The saturation field of the spin-½ XXZ dimerized J₁–J₂ chain

Each cell n ∈ ℤ has spins aₙ and bₙ of length ½ (ħ = 1), and

H = H₀ − h Sᶻ_total, with H₀ = Σₙ [aˣₙbˣₙ + aʸₙbʸₙ + 0.25 aᶻₙbᶻₙ − (bˣₙaˣₙ₊₁ + bʸₙaʸₙ₊₁) − 0.25 bᶻₙaᶻₙ₊₁ + 0.75 (aˣₙaˣₙ₊₁ + aʸₙaʸₙ₊₁ + bˣₙbˣₙ₊₁ + bʸₙbʸₙ₊₁) + 0.1875 (aᶻₙaᶻₙ₊₁ + bᶻₙbᶻₙ₊₁)].

Bracket h_sat, the least h at which the polarized state is a ground state.

Upper bounds are rounded up.

The polarized state has ⟨H₀⟩ = 0.25 × 1/4 − 0.25 × 1/4 + 2 × 0.1875 × 1/4 = 0.09375 per cell. A magnon (one spin lowered by a step) of momentum k costs an eigenvalue of h + T, where the Hermitian matrix T has

T_aa = −0.1875 + 0.75 cos k, T_bb = −0.1875 + 0.75 cos k, T_ab = 0.5 − 0.5 e^(−ik).

With u = cos k, det(h + T) = h² + 1.5uh − 0.375h + 0.5625u² + (7/32)u − 119/256. This is (h + 0.5625)² at k = 0 and (h − 1.9375)(h + 0.0625) at k = π. Over all k, the largest root in h occurs at k = π. Below it a magnon lowers the energy, so h_sat ≥ h₁ = 1.9375, where det(h + T) = 0.5625(u + 1)(u + 41/9).

For each spin let ν = ½ − Sᶻ and β = S⁺. Then, summing the quadratic form over sites, H = const + β†(h + T)β + V, with

V = Σₙ [0.25 ν(aₙ)ν(bₙ) − 0.25 ν(bₙ)ν(aₙ₊₁) + 0.1875 [ν(aₙ)ν(aₙ₊₁) + ν(bₙ)ν(bₙ₊₁)]].

At h = 1.9375, with |A|² = A†A, β†(h + T)β = Σₙ [(1/2) |a⁺ₙ + b⁺ₙ|² + (1/2) |b⁺ₙ − a⁺ₙ₊₁|² + (3/8) |a⁺ₙ + a⁺ₙ₊₁|² + (3/8) |b⁺ₙ + b⁺ₙ₊₁|²]. Magnons attract through ν(bₙ)ν(aₙ₊₁), so h₁ might not suffice.

From above, H is the sum of the translates of

K = (1/2) (aˣ₁bˣ₁ + aʸ₁bʸ₁ + aˣ₂bˣ₂ + aʸ₂bʸ₂) + (1/8) (aᶻ₁bᶻ₁ + aᶻ₂bᶻ₂) − (bˣ₁aˣ₂ + bʸ₁aʸ₂) − (1/4) bᶻ₁aᶻ₂ + (3/4) (aˣ₁aˣ₂ + aʸ₁aʸ₂ + bˣ₁bˣ₂ + bʸ₁bʸ₂) + (3/16) (aᶻ₁aᶻ₂ + bᶻ₁bᶻ₂) − h[(1/2) (aᶻ₁ + aᶻ₂ + bᶻ₁ + bᶻ₂)],

whose polarized state lies below all its states with 1, 2, 3 and 4 magnons beyond h ≈ 1.993, 1.324, 0.664 and 0.000, so h_sat ≤ 1.993. Adding to K the best terms that cancel between translates gives 1.93751.

So 1.9375 ≤ h_sat ≤ 1.93751, which is within 0.00001 of h₁. The upper bound comes from K with the best terms added, by a separate certificate that is not printed.

With coupling g on aᶻₙaᶻₙ₊₁ + bᶻₙbᶻₙ₊₁, the cluster a₁…b₃ confirms each h₁ as h_sat to 0.00001:

g | h₁ | reached at
0.09375 | 1.84375 | k = π
0.28125 | 2.03125 | k = π
0.375 | 2.125 | k = π
0.5625 | 2.3125 | k = π
0.75 | 2.5 | k = π